Raising a lower bound with batches of operators: 8 electrons in 6 orbitals of the singlet [N]C(=O)NN

The singlet CH₃N₃O (SMILES [N]C(=O)NN, with its heavy atoms numbered from the left). Its heavy atoms lie in the xy plane. Bond lengths in Å: N1–C 1.25; C–N4 1.31. We keep 8 electrons in 6 localized RHF/6-31G orbitals, and freeze the other 30. Filled in the mean field: 1 = sp(N1), 2 = p(N1) − p(O), 3 = pz(N4), 4 = πz(N1–C). Empty: 5 = πz*(N1–C–N4), 6 = p(N1) + p(O).

Let a_p and b_p remove an up and a down electron from orbital p, and E_pq = a_p†a_q + b_p†b_q. Then H = Σ h_pq E_pq + ½ Σ (pq|rs) (E_pq E_rs − δ_qr E_ps) is defined by these rounded integrals, with h_pq = h_qp and (pq|rs) = (qp|rs) = (rs|pq). Any others are set to zero. That can drop small repulsion integrals, apart from their mean field, which we add to h. With that and the rounding, this H is only a model of the active space. Energies are in millihartree.
h11 = −3585, h22 = −3076, h33 = −2527, h44 = −3336, h55 = −2714, h66 = −3160, h12 = 131, h16 = 73, h26 = −335, h34 = −46, h35 = 183, h45 = −252
(11|11) = 763, (11|22) = 358, (11|33) = 200, (11|44) = 562, (11|55) = 388, (11|66) = 575, (22|22) = 609, (22|33) = 234, (22|44) = 367, (22|55) = 363, (22|66) = 516, (33|33) = 611, (33|44) = 253, (33|55) = 383, (33|66) = 222, (44|44) = 572, (44|55) = 452, (44|66) = 518, (55|55) = 512, (55|66) = 407, (66|66) = 648
(12|12) = 21, (13|13) = 2, (14|14) = 76, (15|15) = 33, (16|16) = 78, (24|24) = 7, (25|25) = 7, (26|26) = 135, (34|34) = 10, (35|35) = 72, (45|45) = 116, (46|46) = 22, (56|56) = 9
(11|12) = −7, (11|16) = 19, (11|26) = 141, (11|34) = −26, (11|35) = −55, (11|45) = 157, (22|12) = −13, (22|16) = −52, (22|26) = −99, (22|34) = 6, (22|35) = −43, (22|45) = 8, (33|35) = 104, (33|45) = −67, (44|12) = −10, (44|16) = −5, (44|26) = 101, (44|34) = −7, (44|35) = −65, (44|45) = 90, (55|12) = −5, (55|16) = −10, (55|26) = 35, (55|34) = 22, (55|35) = −46, (55|45) = −42, (66|12) = −18, (66|16) = −34, (66|26) = 54, (66|34) = −11, (66|35) = −56, (66|45) = 98
(12|16) = 37, (12|26) = −11, (12|35) = 2, (12|45) = −5, (13|14) = −11, (13|15) = −7, (14|15) = 48, (14|24) = −6, (14|25) = −5, (14|46) = −10, (14|56) = −6, (15|24) = −4, (15|25) = −5, (15|46) = −7, (15|56) = −5, (16|26) = 9, (16|35) = 3, (16|45) = 2, (23|25) = −2, (24|25) = 3, (24|46) = 12, (24|56) = 7, (25|46) = 7, (25|56) = 4, (26|34) = −10, (26|35) = −9, (26|45) = 54, (34|35) = −14, (34|45) = −29, (35|45) = 2, (36|46) = −3, (36|56) = −2, (46|56) = 13

E₀ is the lowest energy of this finite-basis H for 8 electrons with total spin 0. ⟨H⟩ is linear in the moments γ_pq = ⟨E_pq⟩ and Γ(pq|rs) = ⟨E_pq E_rs⟩ − δ_qr γ_ps, the spin-free one- and two-electron reduced density matrices (RDMs). As H is real, we can take the state to be real, with γ_pq = γ_qp and Γ(pq|rs) = Γ(rs|pq) = Γ(qp|sr). Minimizing ⟨H⟩ over all values of the moments that meet a chosen set of necessary conditions is a semidefinite program, and gives a lower bound (the variational 2-RDM method, or bootstrap).

Our operators are the excitations E_pq, the triplet excitations M_pq = √6 b_p†a_q, the singlet pairs S_pq = b_q a_p + b_p a_q, the triplet pairs T_pq = √6 a_q a_p, the hole pairs S† and T†, and c_p = √2 a_p and c†. The square roots only clear fractions. Averaging a state over all directions of its spin leaves γ and Γ unchanged, so we always do so, for trial states too. Then γ and Γ determine the averages of our operators' products, through ⟨a_p†a_q⟩ = γ_pq/2, ⟨a_p†b_r†b_s a_q⟩ = [2Γ(pq|rs) + Γ(ps|rq)]/6 and ⟨a_p†a_r†a_s a_q⟩ = [Γ(pq|rs) − Γ(ps|rq)]/6, and the same with a and b exchanged.

The N-representability conditions that we impose are:
- Sum rules, two for the number of electrons and one for the total spin: Σ γ_pp = 8, Σ_r Γ(pq|rr) = 7γ_pq and Σ_r Γ(pr|rq) = −2γ_pq.
- The square O†O has ⟨O†O⟩ ≥ 0 for every real combination O of the operators in a chosen basis, so that their moment matrix ⟨A†B⟩ is positive semidefinite. It has a block for each type of operator, and the constant 1 counts as type E. Complete blocks give the P (S, T), Q (S†, T†) and G (E, M) conditions.

For a cubic operator O, the three-body terms cancel in the anticommutator {O†, O} = O†O + OO†, which we take as its square. So ⟨{O†, O}⟩ ≥ 0 is one more condition on the same moments (Erdahl). Cubic operators in the basis get blocks of their own, with entries ⟨{A†, B}⟩. The blocks Ec and Ma hold the products E_pq c_r (spin 1/2) and M_pq a_r (spin 3/2), and if complete they give the T2 condition. Sc and Ta hold S_pq c_r (spin 1/2) and T_pq a_r (spin 3/2), and give T1. Not all are independent, as S_pq c_r + S_qr c_p + S_rp c_q = 0.

This H is small enough to diagonalize, so we do that first. To make a trial state, we take the main kets of the exact lowest state, and optimize and round their amplitudes. This trial state, which we don't normalize, gives an upper bound. In its kets, pq creates the singlet pair a_p†b_q† + a_q†b_p†, and pp creates a_p†b_p†.
ψ = 500|11 22 33 44⟩ − 63|11 22 33 55⟩ − 63|11 33 44 66⟩ − 31|22 33 44 66⟩ − 28|11 26 33 45⟩ − 26|11 22 44 55⟩ − 24|11 22 33 45⟩ + 23|11 26 33 44⟩ + 12|11 33 55 66⟩ + 12|12 33 44 66⟩ + 11|11 33 45 66⟩ − 10|11 22 33 66⟩ − 9|11 26 33 55⟩ − 9|22 33 44 55⟩ − 8|11 25 33 46⟩ + 5|11 26 35 44⟩ + 4|15 22 33 46⟩ − 3|11 22 34 55⟩ + 3|11 44 55 66⟩ + 3|22 33 55 66⟩ − 2|11 22 34 66⟩ − 2|11 33 44 55⟩ − 2|11 35 44 66⟩ − 2|12 33 55 66⟩ + 2|22 44 55 66⟩ − 2|26 33 44 55⟩ + 2|33 44 55 66⟩ − |11 26 34 55⟩ − |12 33 44 55⟩ − |12 33 45 66⟩ − |16 22 33 45⟩ − |16 22 33 55⟩
Its energy is U ≈ −14880.890, and its correlation energy, counted from its first ket, is 52. The orbitals hold 1.99, 1.95, 1.99, 1.95, 0.05 and 0.06 electrons, each rounded separately. By the gap we mean U minus the lower bound, and by a gain or loss a rise or fall of the lower bound. We also use E₀ to judge our progress and decide when to stop.

We start with every linear and quadratic operator in the basis. The bound is then −14885.95.

For a large molecule, one solve for each operator is too slow, so here we add batches of up to 7. A candidate is an operator or small group that would give its block a negative eigenvalue at the minimizer, and its square is that of the lowest eigenvector. In each round we shortlist up to 80 candidates, by cheap estimates that use ψ. Choices are made before rounding, and ties or very near ties are broken arbitrarily. Gains, losses and computed bounds follow from the rounded gaps, so a very small gain or loss shows as zero. Moments, matrix entries, weights and other diagnostics are each rounded from unrounded values, so they can disagree in the last digits, or show as zero when small. Numbers are computed in floating point unless they are called proved. Proved bounds are rounded outwards, and the windows between them come from the printed numbers, as do percentages. By the minimizer we mean the optimal moments, taken near their analytic centre if they aren't unique.

If a square averages to −v at the minimizer, forcing it up to zero should raise the bound by about kv²/2, where k is its stiffness. A new operator often gains more than that, since it allows other squares too. One extra solve gives the stiffness of every square: 1/k = gᵀ(∇²Φ)⁻¹g, where g is the gradient of that average with respect to the independent moments, and Φ = −μ Σ log det is the interior-point solver's barrier, summed over the blocks and scalar inequalities, at the central path's point with μ = gap/200.

Candidates can overlap, if they push the minimizer the same way. With C_ij = g_iᵀ(∇²Φ)⁻¹g_j, the overlap of two is C_ij/√(C_ii C_jj), and a batch's joint estimate is the maximum of w·v − wᵀCw/2 over weights w ≥ 0. We fill batches in several ways: by violation per operator, by estimate per operator, by whatever adds most to the joint estimate per operator, and by estimate within each of the two most promising blocks, if that gives a full batch that is new. To offset the factors √6, we divide the violations in blocks Ma and Ta by 1.5 before comparing them. We then solve again for each batch and keep the best. The gains of single candidates and pairs are shown only for comparison, and the pairs are mostly those with the lowest and highest overlaps.

The dual solution is a certificate: it writes ⟨H⟩ as the bound plus nonnegative terms, such as weighted squares. A term's slack is its value in ψ, so the slacks add up to the gap and show where the bound, or ψ, falls short. In a tight certificate, an operator's square can therefore have a large weight only if the operator nearly annihilates ψ. A certificate's split into squares isn't unique, so squares that we quote in different places can come from different splits.

Round 1. The gap is 5.06.
Slack in each block or other part of the certificate, leaving out any that rounds to zero: E 2.5, M 0.7, S 0.3, S† 0.6, T† 1.0.
The candidates in any of the batches:
add | lowest eigenvector of the enlarged matrix | eigenvalue −v | eigenvector's square in ψ | k | kv²/2 | gain
E46c2 | E46c2 | −0.0079 | 0.010 | 2600 | 0.08 | 0.07
M24a6, M64a6, M65a6 | 0.8 M65a6 − 0.5 M64a6 + 0.4 M24a6 | −0.024 | 0.0070 | 2600 | 0.75 | 0.73
M42a4, M42a5, M54a6 | 0.9 M42a4 − 0.4 M42a5 − 0.2 M54a6 | −0.029 | 0.0074 | 3300 | 1.4 | 1.00
S22c5, S25c6, S26c5, S66c4 | 0.7 S25c6 − 0.6 S26c5 + 0.3 S22c5 + 0.3 S66c4 | −0.023 | 0.011 | 1500 | 0.40 | 0.31
S45c2, S45c6, S55c2 | 0.7 S45c2 + 0.5 S45c6 − 0.5 S55c2 | −0.023 | 0.021 | 2000 | 0.53 | 0.60
Some pairs of them:
one | other | overlap | gain from both
E46c2 | S45c2, S45c6, S55c2 | 0.06 | 0.66
M24a6, M64a6, M65a6 | S22c5, S25c6, S26c5, S66c4 | 0.42 | 0.73
M42a4, M42a5, M54a6 | S22c5, S25c6, S26c5, S66c4 | 0.19 | 1.02
M42a4, M42a5, M54a6 | S45c2, S45c6, S55c2 | 0.63 | 1.06
The batches:
filled by | candidates | sum of estimates | joint estimate | gain
most violated | E46c2; S45c2, S45c6, S55c2; M42a4, M42a5, M54a6 | 2.01 | 1.4 | 1.06
highest estimates | M42a4, M42a5, M54a6; M24a6, M64a6, M65a6; E46c2 | 2.23 | 1.7 | 1.36
best joint estimate | M42a4, M42a5, M54a6; M24a6, M64a6, M65a6; E46c2 | 2.23 | 1.7 | 1.36
block Sc only | S45c2, S45c6, S55c2; S22c5, S25c6, S26c5, S66c4 | 0.93 | 0.79 | 0.73
We keep E46c2, M24a6, M42a4, M42a5, M54a6, M64a6 and M65a6.

Round 2. The gap is 3.70.
Terms with most slack, taking at most one from each block: the square of E24 + 0.9 E65 − 0.47 E14 + 0.3 E25 + … with weight 44 has 0.7; the square of M42a4 − 0.41 M42a5 − 0.24 M54a6 with weight 37 has 0.26; the square of S66 + 0.13 S22 + 0.08 S26 + 0.07 S45 + … with weight 60 has 0.21.
The candidates in any of the batches:
add | eigenvector | −v | in ψ | k | kv²/2 | gain
M22a5, M25a6, M42a6 | 0.6 M42a6 − 0.5 M22a5 − 0.4 M65a6 − 0.4 M24a6 + … | −0.023 | 0.0028 | 1600 | 0.42 | 0.52
M22a6 | 0.8 M42a4 − 0.5 M22a6 − 0.2 M42a5 − 0.2 M54a6 | −0.0011 | 0.0047 | 2600 | <0.01 | 0.00
M42a6 | 0.7 M42a6 − 0.5 M65a6 + 0.4 M64a6 − 0.2 M24a6 | −0.013 | 0.0021 | 1700 | 0.14 | 0.16
M44a6 | 0.9 M44a6 − 0.4 M54a6 + 0.3 M42a5 + 0.1 M42a4 | −0.010 | 0.0077 | 2400 | 0.12 | 0.10
M45a6 | 0.9 M42a4 − 0.4 M42a5 − 0.3 M54a6 + 0.025 M45a6 | −0.0016 | 0.0076 | 41000 | 0.05 | 0.05
M52a4 | 0.9 M42a4 − 0.3 M42a5 − 0.2 M54a6 − 0.021 M52a4 | −0.00094 | 0.0036 | 30000 | 0.01 | 0.02
M52a5 | 0.7 M52a5 + 0.5 M42a5 − 0.4 M42a4 + 0.3 M54a6 | −0.010 | 0.010 | 2000 | 0.10 | 0.14
M64a5 | 0.7 M42a4 + 0.6 M64a5 − 0.2 M42a5 − 0.08 M54a6 | −0.0080 | 0.011 | 2200 | 0.07 | 0.11
S11c6, S22c6, S45c2, S55c2 | 0.8 S22c6 − 0.6 S45c2 − 0.2 S11c6 + 0.2 S55c2 | −0.0071 | 0.016 | 830 | 0.02 | 0.02
S26c5, S33c4, S55c4 | 0.9 S55c4 − 0.4 S26c5 + 0.05 S33c4 | −0.012 | 0.0076 | 950 | 0.07 | 0.07
Some pairs of them:
one | other | overlap | gain from both
M22a5, M25a6, M42a6 | S11c6, S22c6, S45c2, S55c2 | 0.75 | 0.52
M45a6 | S11c6, S22c6, S45c2, S55c2 | 0.04 | 0.07
M52a4 | M52a5 | −0.49 | 0.33
S11c6, S22c6, S45c2, S55c2 | S26c5, S33c4, S55c4 | 0.74 | 0.07
The batches:
filled by | candidates | sum of estimates | joint estimate | gain
most violated | M42a6; M52a5; M44a6; M64a5; S26c5, S33c4, S55c4 | 0.50 | 0.25 | 0.33
highest estimates | M22a5, M25a6, M42a6; M44a6; M52a5; M64a5; M45a6 | 0.76 | 0.51 | 0.78
best joint estimate | M22a5, M25a6, M42a6; M44a6; M52a4; M22a6; M52a5 | 0.65 | 0.63 | 0.77
block Sc only | S26c5, S33c4, S55c4; S11c6, S22c6, S45c2, S55c2 | 0.09 | 0.07 | 0.07
We keep M22a5, M25a6, M42a6, M44a6, M45a6, M52a5 and M64a5. To see why M65a6 and M25a6 go together, note that (M65a6)†|11 26 33 44⟩ = (M25a6)†|11 22 33 44⟩. These kets have amplitudes 23 and 500 in ψ, so they cancel in the adjoint of M65a6 − 0.046 M25a6. Its square averages to 0.021 in ψ, against 0.034 for M65a6 alone. The new certificate has M25a6 in the square of M65a6 + 0.59 M24a6 − 0.48 M64a6 − 0.06 M25a6 + …, with weight 24, and its cross terms with M25a6 supply 3.6 of the coefficient 16 of Γ(22|45) in ⟨H⟩.

Round 3. The gap is 2.920.
Slack by part: E 1.40, M 0.25, S 0.27, S† 0.40, T† 0.21, Ma 0.39.
The candidates in any of the batches:
add | eigenvector | −v | in ψ | k | kv²/2 | gain
M21a6, M22a6, M62a6 | 0.8 M22a6 + 0.5 M62a6 − 0.3 M42a4 − 0.2 M64a5 + … | −0.0073 | 0.0021 | 8000 | 0.21 | 0.298
M22a4 | 0.7 M22a4 − 0.5 M24a6 − 0.5 M22a5 − 0.3 M65a6 + … | −0.0058 | 0.0048 | 4500 | 0.076 | 0.094
M23a6 | 0.6 M65a6 + 0.5 M24a6 + 0.4 M22a5 − 0.1 M23a6 + … | −0.0019 | 0.0030 | 15000 | 0.027 | 0.050
M24a5 | 0.7 M64a5 − 0.6 M24a5 − 0.3 M44a6 + 0.2 M54a6 + … | −0.0048 | 0.010 | 3700 | 0.043 | 0.047
M52a4 | 0.8 M42a4 − 0.4 M54a6 − 0.3 M64a5 − 0.03 M52a4 + … | −0.0021 | 0.0050 | 20000 | 0.044 | 0.060
M52a6 | 0.6 M65a6 + 0.5 M24a6 + 0.5 M22a5 − 0.4 M52a6 + … | −0.0032 | 0.0059 | 1600 | 0.008 | 0.020
M55a6 | 0.8 M55a6 + 0.3 M64a5 + 0.3 M54a6 − 0.3 M42a5 + … | −0.0038 | 0.0052 | 4000 | 0.029 | 0.038
M61a2 | 0.6 M42a5 + 0.6 M44a6 − 0.4 M42a4 − 0.007 M61a2 + … | −0.00031 | 0.0047 | 71000 | 0.003 | 0.011
S11c2, S22c1, S66c2 | S66c2 + 0.07 S11c2 − 0.03 S22c1 | −0.0085 | 0.0041 | 2800 | 0.10 | 0.118
S22c5, S33c5, S44c5, S55c4 | 0.8 S44c5 + 0.5 S55c4 − 0.3 S33c5 − 0.09 S22c5 | −0.00089 | 0.011 | 1900 | 0.001 | 0.001
Some pairs of them:
one | other | overlap | gain from both
M24a5 | M52a6 | 0.61 | 0.054
M52a4 | M55a6 | 0.46 | 0.077
M52a6 | M55a6 | 0.11 | 0.056
S11c2, S22c1, S66c2 | S22c5, S33c5, S44c5, S55c4 | −0.25 | 0.127
The batches:
filled by | candidates | sum of estimates | joint estimate | gain
most violated | M22a4; M24a5; S11c2, S22c1, S66c2; M55a6; M52a6 | 0.256 | 0.19 | 0.288
highest estimates | M22a4; M21a6, M22a6, M62a6; M52a4; M24a5; M55a6 | 0.402 | 0.31 | 0.430
best joint estimate | M22a4; M21a6, M22a6, M62a6; M52a4; M23a6; M61a2 | 0.360 | 0.34 | 0.479
block Sc only | S11c2, S22c1, S66c2; S22c5, S33c5, S44c5, S55c4 | 0.101 | 0.11 | 0.127
We keep M21a6, M22a4, M22a6, M23a6, M52a4, M61a2 and M62a6. Note that M21a6|11 33 44 66⟩ = −M61a2|11 22 33 44⟩. These kets have amplitudes −63 and 500 in ψ, so they cancel in M21a6 − 0.13 M61a2. Its square averages to 0.0070 in ψ, against 0.10 for M21a6 alone.

Round 4. The gap is 2.441.
Terms with most slack: the square of E26 + 0.78 E45 + 0.55 E11 − 1.96 + … with weight 156 has 0.45; the square of M22a6 − 0.64 M42a5 + 0.56 M62a6 − 0.51 M64a5 + … with weight 18 has 0.20; the square of S66 − 0.35 S55 + 0.13 S22 + 0.1 S45 + … with weight 29 has 0.12.
The off-diagonal moments that lower the minimizer's energy most, relative to ψ, are Γ(11|45) = −0.181 (−0.176 in ψ; coefficient 314 in ⟨H⟩, counting every term with this moment), Γ(26|26) = −0.255 (−0.248 in ψ; coefficient 135 in ⟨H⟩), Γ(45|66) = −0.019 (−0.014 in ψ; coefficient 196 in ⟨H⟩) and Γ(16|16) = −0.128 (−0.119 in ψ; coefficient 78 in ⟨H⟩).
The candidates in any of the batches:
add | eigenvector | −v | in ψ | k | kv²/2 | gain
M11a5, M21a4 | 0.5 M22a5 − 0.5 M22a4 + 0.5 M24a6 + 0.4 M11a5 + … | −0.0026 | 0.0019 | 16000 | 0.054 | 0.072
M11a6 | 0.8 M11a6 + 0.4 M21a6 − 0.3 M42a4 + 0.2 M42a5 + … | −0.0016 | 0.0017 | 13000 | 0.017 | 0.027
M12a4 | 0.5 M65a6 + 0.5 M24a6 − 0.5 M22a4 + 0.2 M12a4 + … | −0.0015 | 0.0029 | 27000 | 0.030 | 0.043
M12a6 | 0.8 M12a6 + 0.3 M22a6 + 0.3 M62a6 − 0.2 M42a5 + … | −0.0075 | 0.0016 | 5000 | 0.14 | 0.153
M24a5 | 0.7 M24a5 + 0.4 M42a5 − 0.4 M64a5 + 0.3 M44a6 + … | −0.0030 | 0.0041 | 6300 | 0.028 | 0.060
M41a4 | 0.6 M21a6 + 0.4 M52a5 − 0.3 M44a6 − 0.2 M41a4 + … | −0.0017 | 0.0050 | 21000 | 0.030 | 0.035
M41a5 | 0.6 M21a6 + 0.4 M42a5 − 0.4 M42a4 − 0.1 M41a5 + … | −0.0013 | 0.0040 | 40000 | 0.034 | 0.049
S11c2, S22c1, S55c2, S66c2 | S66c2 − 0.07 S55c2 + 0.06 S11c2 − 0.03 S22c1 | −0.011 | 0.0024 | 3300 | 0.20 | 0.206
S11c2, S22c1, S66c2 | S66c2 + 0.07 S11c2 − 0.03 S22c1 | −0.010 | 0.0041 | 2900 | 0.15 | 0.144
S33c4, S55c4, S66c4 | S55c4 − 0.1 S66c4 + 0.06 S33c4 | −0.0053 | 0.0037 | 2100 | 0.029 | 0.032
Some pairs of them:
one | other | overlap | gain from both
M11a6 | M12a6 | 0.50 | 0.162
M12a4 | S33c4, S55c4, S66c4 | −0.04 | 0.072
M12a6 | S33c4, S55c4, S66c4 | −0.29 | 0.222
M24a5 | S33c4, S55c4, S66c4 | 0.49 | 0.067
The batches:
filled by | candidates | sum of estimates | joint estimate | gain
most violated | M12a6; S11c2, S22c1, S66c2; M24a5; M41a4; M11a6 | 0.365 | 0.35 | 0.412
highest estimates | M12a6; S11c2, S22c1, S55c2, S66c2; M41a5; M41a4 | 0.404 | 0.33 | 0.341
best joint estimate | M12a6; M24a5; M12a4; S11c2, S22c1, S55c2, S66c2 | 0.398 | 0.43 | 0.396
block Ma only | M12a6; M41a5; M41a4; M24a5; M11a5, M21a4; M12a4 | 0.316 | 0.31 | 0.503
block Sc only | S11c2, S22c1, S55c2, S66c2; S33c4, S55c4, S66c4 | 0.229 | 0.27 | 0.226
We keep M11a5, M12a4, M12a6, M21a4, M24a5, M41a4 and M41a5. Since M41a5 puts an electron into the nearly full πz(N1–C), and its adjoint puts an electron into the nearly full sp(N1), both nearly annihilate ψ, and its square averages to only 0.12 there.

Round 5. The gap is 1.938.
Slack by part: E 0.63, M 0.20, S 0.17, S† 0.23, T† 0.13, Ma 0.58.
The candidates in any of the batches:
add | eigenvector | −v | in ψ | k | kv²/2 | gain
M11a2 | 0.7 M11a2 + 0.6 M12a6 + 0.3 M21a6 − 0.2 M44a6 + … | −0.00091 | 0.0010 | 25000 | 0.010 | 0.010
M11a4 | 0.8 M11a4 + 0.4 M11a5 − 0.3 M21a4 − 0.2 M12a4 + … | −0.0017 | 0.0013 | 19000 | 0.027 | 0.030
M11a6 | 0.8 M11a6 − 0.4 M12a6 − 0.3 M21a6 + 0.2 M41a5 + … | −0.0025 | 0.00090 | 22000 | 0.069 | 0.082
M13a6 | 0.6 M65a6 + 0.4 M24a6 + 0.4 M22a5 + 0.2 M13a6 + … | −0.0012 | 0.0028 | 33000 | 0.024 | 0.047
M23a5 | 0.8 M24a5 − 0.3 M64a5 − 0.3 M23a5 + 0.3 M42a5 + … | −0.0036 | 0.0041 | 11000 | 0.071 | 0.112
M32a5 | 0.6 M22a6 − 0.4 M24a5 − 0.4 M52a5 + 0.1 M32a5 + … | −0.0017 | 0.0039 | 18000 | 0.026 | 0.057
M51a4 | 0.8 M12a6 − 0.4 M41a5 + 0.3 M44a6 + 0.06 M51a4 + … | −0.0027 | 0.0014 | 19000 | 0.069 | 0.064
M55a6 | 0.7 M55a6 + 0.4 M12a6 − 0.4 M22a6 + 0.3 M21a6 + … | −0.0030 | 0.0028 | 5200 | 0.023 | 0.038
M63a4 | 0.7 M24a5 + 0.4 M44a6 − 0.4 M64a5 − 0.019 M63a4 + … | −0.0019 | 0.0038 | 27000 | 0.049 | 0.066
S11c2, S22c1, S66c2 | S66c2 + 0.06 S11c2 − 0.03 S22c1 | −0.0065 | 0.0038 | 3600 | 0.076 | 0.058
S33c4, S44c3, S55c3, S55c4 | 0.7 S55c3 − 0.7 S55c4 + 0.09 S44c3 − 0.03 S33c4 | −0.0054 | 0.0067 | 2100 | 0.031 | 0.027
Some pairs of them:
one | other | overlap | gain from both
M11a2 | M11a6 | −0.21 | 0.119
M11a4 | M11a6 | 0.54 | 0.083
M23a5 | M63a4 | 0.56 | 0.114
M23a5 | S11c2, S22c1, S66c2 | −0.17 | 0.191
The batches:
filled by | candidates | sum of estimates | joint estimate | gain
most violated | M23a5; S11c2, S22c1, S66c2; M55a6; M51a4; M11a6 | 0.308 | 0.27 | 0.305
highest estimates | M23a5; M51a4; M11a6; M63a4; M11a4; M32a5; M13a6 | 0.335 | 0.20 | 0.293
best joint estimate | M23a5; M51a4; M11a6; S11c2, S22c1, S66c2; M11a2 | 0.295 | 0.27 | 0.338
block Sc only | S11c2, S22c1, S66c2; S33c4, S44c3, S55c3, S55c4 | 0.107 | 0.10 | 0.066
We keep M11a2, M11a6, M23a5, M51a4, S11c2, S22c1 and S66c2.

Round 6. The gap is 1.600.
The candidates in any of the batches:
add | eigenvector | −v | in ψ | k | kv²/2 | gain
M13a5 | 0.4 M12a6 + 0.4 M44a6 + 0.4 M13a5 − 0.4 M41a5 + … | −0.00052 | 0.0015 | 22000 | 0.003 | 0.003
M13a6 | 0.6 M65a6 + 0.4 M24a6 + 0.4 M11a5 + 0.1 M13a6 + … | −0.00076 | 0.0023 | 55000 | 0.016 | 0.031
M14a5 | 0.6 M21a6 − 0.5 M14a5 − 0.2 M22a6 + 0.2 M24a5 + … | −0.0011 | 0.0024 | 13000 | 0.008 | 0.018
M14a6 | 0.8 M11a5 − 0.4 M12a4 + 0.3 M65a6 + 0.1 M14a6 + … | −0.0020 | 0.0020 | 13000 | 0.026 | 0.035
M15a6 | 0.8 M11a5 − 0.4 M12a4 + 0.3 M42a6 + 0.018 M15a6 + … | −0.0012 | 0.0026 | 19000 | 0.014 | 0.014
M33a6 | 0.7 M22a6 + 0.5 M33a6 + 0.3 M44a6 − 0.2 M11a6 + … | −0.0012 | 0.00089 | 27000 | 0.019 | 0.026
M34a6 | 0.6 M24a5 − 0.5 M22a6 + 0.3 M42a5 + 0.07 M34a6 + … | −0.00047 | 0.0027 | 75000 | 0.008 | 0.020
M55a6 | 0.7 M55a6 − 0.5 M22a6 + 0.3 M24a5 + 0.2 M11a6 + … | −0.0024 | 0.0021 | 5600 | 0.016 | 0.026
M61a3 | 0.6 M11a5 + 0.5 M65a6 + 0.4 M24a6 − 0.01 M61a3 + … | −0.00051 | 0.0018 | 130000 | 0.017 | 0.027
M61a6 | 0.7 M11a6 + 0.5 M11a2 − 0.3 M22a6 + 0.2 M61a6 + … | −0.00056 | 0.00029 | 26000 | 0.004 | 0.008
S22c6, S45c2 | S66c2 + 0.2 S22c6 − 0.2 S45c2 + 0.06 S11c2 + … | −0.0027 | 0.0032 | 10000 | 0.036 | 0.039
S25c4 | S66c2 + 0.3 S25c4 + 0.06 S11c2 + … | −0.0015 | 0.0031 | 17000 | 0.019 | 0.023
S44c2 | S66c2 + 0.06 S11c2 − 0.03 S22c1 + 0.023 S44c2 | −0.0041 | 0.00095 | 7300 | 0.061 | 0.061
S45c6 | S66c2 − 0.2 S45c6 + 0.06 S11c2 − 0.03 S22c1 | −0.0018 | 0.0024 | 17000 | 0.028 | 0.029
S55c1, S66c1 | S66c1 − 0.2 S55c1 + 0.1 S22c1 + 0.05 S66c2 + … | −0.0046 | 0.0064 | 3100 | 0.033 | 0.039
S55c2 | S66c2 − 0.09 S55c2 + 0.06 S11c2 − 0.03 S22c1 | −0.0022 | 0.0020 | 12000 | 0.029 | 0.032
S56c4 | S66c2 + 0.2 S56c4 + 0.06 S11c2 − 0.03 S22c1 | −0.0017 | 0.0021 | 19000 | 0.027 | 0.028
Some pairs of them:
one | other | overlap | gain from both
M14a5 | M61a6 | −0.17 | 0.033
S25c4 | S44c2 | 0.72 | 0.062
S45c6 | S55c2 | 0.92 | 0.039
S45c6 | S56c4 | 0.97 | 0.030
The batches:
filled by | candidates | sum of estimates | joint estimate | gain
most violated | S44c2; S55c1, S66c1; S55c2; S45c6; S56c4; M55a6 | 0.194 | 0.080 | 0.098
highest estimates | S44c2; S55c2; S45c6; S56c4; M14a6; M33a6; S25c4 | 0.209 | 0.10 | 0.123
best joint estimate | S44c2; M14a6; M13a6; M14a5; M55a6; M61a6; M13a5 | 0.134 | 0.15 | 0.232
block Ma only | M14a6; M33a6; M61a3; M55a6; M13a6; M15a6; M34a6 | 0.116 | 0.063 | 0.142
block Sc only | S44c2; S55c2; S45c6; S56c4; S22c6, S45c2; S25c4 | 0.200 | 0.062 | 0.079
We keep M13a5, M13a6, M14a5, M14a6, M55a6, M61a6 and S44c2.

Round 7. The gap is 1.368.
Terms with most slack: the square of E26 + 0.88 E45 + 0.62 E11 − 2.22 + … with weight 143 has 0.38; the square of M21a6 + 0.73 M11a2 − 0.72 M22a6 + 0.7 M42a5 + … with weight 21 has 0.17; the square of S55 − 0.13 S45 + 0.12 S44 − 0.05 S16 + … with weight 53 has 0.11.
The candidates in any of the batches:
add | eigenvector | −v | in ψ | k | kv²/2 | gain
M12a5, M41a2 | 0.7 M12a4 − 0.4 M42a6 − 0.3 M22a4 − 0.3 M12a5 + … | −0.0031 | 0.0063 | 8500 | 0.041 | 0.056
M15a6 | 0.7 M11a5 − 0.5 M12a4 − 0.3 M22a5 + 0.018 M15a6 + … | −0.0014 | 0.0030 | 14000 | 0.014 | 0.018
M21a2 | 0.6 M21a6 + 0.4 M24a5 − 0.3 M14a5 + 0.3 M21a2 + … | −0.00062 | 0.0016 | 55000 | 0.011 | 0.025
M32a5 | 0.6 M55a6 − 0.5 M42a5 − 0.4 M52a5 + 0.1 M32a5 + … | −0.0010 | 0.0013 | 36000 | 0.018 | 0.027
M33a5 | 0.6 M65a6 + 0.4 M11a5 + 0.4 M24a6 − 0.3 M33a5 + … | −0.00019 | 0.0010 | 49000 | 0.001 | 0.003
M51a5 | 0.5 M21a6 + 0.4 M24a5 − 0.4 M11a6 − 0.2 M51a5 + … | −0.00052 | 0.0014 | 63000 | 0.009 | 0.020
M62a4 | 0.5 M22a4 − 0.5 M42a6 − 0.4 M22a5 + 0.03 M62a4 + … | −0.0015 | 0.0021 | 11000 | 0.012 | 0.021
S16c2 | S66c2 − 0.1 S16c2 + 0.06 S11c2 − 0.03 S22c1 + … | −0.00030 | 0.0012 | 36000 | 0.002 | 0.005
S22c6 | S66c2 + 0.1 S22c6 + 0.06 S11c2 + … | −0.00056 | 0.0010 | 43000 | 0.007 | 0.011
S23c4 | S66c2 + 0.06 S11c2 − 0.03 S22c1 + 0.008 S23c4 + … | −0.00027 | 0.00087 | 50000 | 0.002 | 0.005
S24c3 | S66c2 + 0.06 S11c2 − 0.03 S22c1 + 0.008 S24c3 + … | −0.00027 | 0.00087 | 50000 | 0.002 | 0.005
S26c1 | S66c2 + 0.07 S26c1 + 0.06 S11c2 − 0.03 S22c1 + … | −0.00018 | 0.0011 | 50000 | 0.001 | 0.003
S34c2 | S66c2 + 0.06 S11c2 − 0.03 S22c1 − 0.017 S34c2 + … | −0.0011 | 0.00093 | 14000 | 0.008 | 0.015
S35c6 | S66c2 + 0.1 S35c6 + 0.06 S11c2 + … | −0.00038 | 0.00068 | 25000 | 0.002 | 0.004
Some pairs of them:
one | other | overlap | gain from both
M33a5 | M62a4 | −0.13 | 0.026
S16c2 | S26c1 | 0.91 | 0.005
S23c4 | S24c3 | 1.00 | 0.015
The batches:
filled by | candidates | sum of estimates | joint estimate | gain
most violated | S34c2; M12a5, M41a2; M62a4; M15a6; M32a5; S22c6 | 0.100 | 0.071 | 0.153
highest estimates | M12a5, M41a2; M32a5; M15a6; M62a4; M21a2; M51a5 | 0.105 | 0.071 | 0.165
best joint estimate | M12a5, M41a2; M32a5; M51a5; S34c2; M62a4; M33a5 | 0.089 | 0.081 | 0.148
block Sc only | S34c2; S22c6; S23c4; S24c3; S35c6; S16c2; S26c1 | 0.024 | 0.011 | 0.036
We keep M12a5, M15a6, M21a2, M32a5, M41a2, M51a5 and M62a4.

Round 8. The gap is 1.203.
The candidates in any of the batches:
add | eigenvector | −v | in ψ | k | kv²/2 | gain
M11a4 | 0.6 M11a4 − 0.5 M12a4 − 0.4 M11a5 − 0.3 M21a4 + … | −0.00053 | 0.0023 | 36000 | 0.005 | 0.008
M31a5, M53a6 | 0.8 M55a6 − 0.3 M13a5 + 0.3 M21a6 + 0.2 M44a6 + … | −0.00084 | 0.0013 | 24000 | 0.008 | 0.020
M32a6, M62a5 | 0.6 M22a4 + 0.5 M32a6 − 0.5 M42a6 + 0.2 M62a5 + … | −0.0021 | 0.0025 | 1200 | 0.003 | 0.008
M43a6 | 0.4 M12a6 + 0.4 M24a5 + 0.4 M11a2 − 0.1 M43a6 + … | −0.00039 | 0.0015 | 68000 | 0.005 | 0.013
M51a3 | 0.7 M13a5 − 0.4 M55a6 − 0.4 M21a6 + 0.015 M51a3 + … | −0.00054 | 0.00081 | 37000 | 0.005 | 0.012
M51a6 | 0.6 M12a4 − 0.5 M42a6 − 0.5 M11a5 − 0.07 M51a6 + … | −0.00043 | 0.0033 | 44000 | 0.004 | 0.012
M61a5 | 0.6 M11a5 + 0.4 M12a4 − 0.4 M42a6 + 0.09 M61a5 + … | −0.00051 | 0.0033 | 29000 | 0.004 | 0.010
S16c2 | S66c2 − 0.1 S16c2 + 0.06 S11c2 − 0.03 S22c1 + … | −0.00025 | 0.0011 | 38000 | 0.001 | 0.003
S16c2, S22c6, S35c6 | S66c2 + 0.2 S35c6 − 0.1 S16c2 + 0.1 S22c6 + … | −0.0014 | 0.0010 | 15000 | 0.015 | 0.018
S22c6 | S66c2 + 0.1 S22c6 + 0.06 S11c2 + … | −0.00046 | 0.00091 | 43000 | 0.005 | 0.007
S22c6, S35c6 | S66c2 + 0.2 S35c6 + 0.1 S22c6 + 0.06 S11c2 + … | −0.0011 | 0.00077 | 18000 | 0.011 | 0.014
S23c4 | S66c2 + 0.06 S11c2 + 0.008 S23c4 + … | −0.00022 | 0.00083 | 50000 | 0.001 | 0.003
S24c3 | S66c2 + 0.06 S11c2 + 0.008 S24c3 + … | −0.00022 | 0.00082 | 50000 | 0.001 | 0.003
S34c2 | S66c2 + 0.06 S11c2 − 0.015 S34c2 + … | −0.00087 | 0.00080 | 18000 | 0.007 | 0.011
S35c6 | S66c2 + 0.2 S35c6 + 0.06 S11c2 + … | −0.00068 | 0.00072 | 18000 | 0.004 | 0.007
S56c3 | S66c2 − 0.08 S56c3 + 0.06 S11c2 + … | −0.00021 | 0.00080 | 50000 | 0.001 | 0.003
Some pairs of them:
one | other | overlap | gain from both
M11a4 | S16c2 | −0.11 | 0.012
S16c2, S22c6, S35c6 | S34c2 | 0.54 | 0.023
S23c4 | S24c3 | 1.00 | 0.011
S24c3 | S56c3 | 0.93 | 0.003
The batches:
filled by | candidates | sum of estimates | joint estimate | gain
most violated | S34c2; M32a6, M62a5; S35c6; S22c6; M51a3; M11a4 | 0.029 | 0.020 | 0.044
highest estimates | S34c2; M51a3; S22c6, S35c6; M43a6; M11a4; M51a6 | 0.037 | 0.029 | 0.068
best joint estimate | S34c2; M43a6; M51a3; M11a4; S16c2, S22c6, S35c6 | 0.037 | 0.031 | 0.061
block Ma only | M51a3; M43a6; M11a4; M31a5, M53a6; M51a6; M61a5 | 0.031 | 0.022 | 0.067
block Sc only | S34c2; S22c6, S35c6; S16c2; S23c4; S24c3; S56c3 | 0.022 | 0.011 | 0.023
We keep M11a4, M43a6, M51a3, M51a6, S22c6, S34c2 and S35c6. Note that M13a5|22 33 44 55⟩ = M51a3|11 22 33 44⟩. These kets have amplitudes −9 and 500 in ψ, so they cancel in M13a5 + 0.018 M51a3. Its square averages to 0.00060 in ψ, against 0.0026 for M13a5 alone.

With 56 operators added, the bound is −14882.025 and the gap is 1.135. We stop here to keep the program small.

Gains from completing one block: Ec → 0.943; Ma → 0.182; Sc → 0.167; Ta → 0.000.
Completing every cubic block would leave a gap of 0.192.

The sum-of-squares certificate for the conditions that we chose, rounded to rational numbers and verified in exact arithmetic, proves E₀ ≥ −14882.025. These are some of its main squares:
weight | operator | slack
40 | M11a5 + 0.57 M65a6 + 0.42 M24a6 − 0.36 M22a4 + … | 0.05
39 | M24a5 − 0.43 M22a6 + 0.33 M42a5 − 0.26 M21a6 + … | 0.05
32 | M21a6 − 0.61 M14a5 + 0.48 M42a5 − 0.44 M13a5 + … | 0.10
22 | S66c2 + 0.1 S22c6 + 0.06 S11c2 + … | 0.01
20 | M12a6 + 0.58 M22a6 + 0.47 M11a2 + 0.44 M62a6 + … | 0.01
14 | M55a6 − 0.77 M42a5 − 0.6 M11a2 − 0.56 M52a5 + … | 0.04
Since M12a6 puts an electron into the nearly full sp(N1), and its adjoint puts an electron into the nearly full p(N1) − p(O), both nearly annihilate ψ, and its square averages to only 0.024 there.

With the trial state, we have proved −14882.025 ≤ E₀ ≤ −14880.890, a window of 1.135, or 2.2% of ψ's correlation energy. Our earlier diagonalization gave E₀ ≈ −14880.995, so the lower bound is off by 1.030 and the upper by 0.105.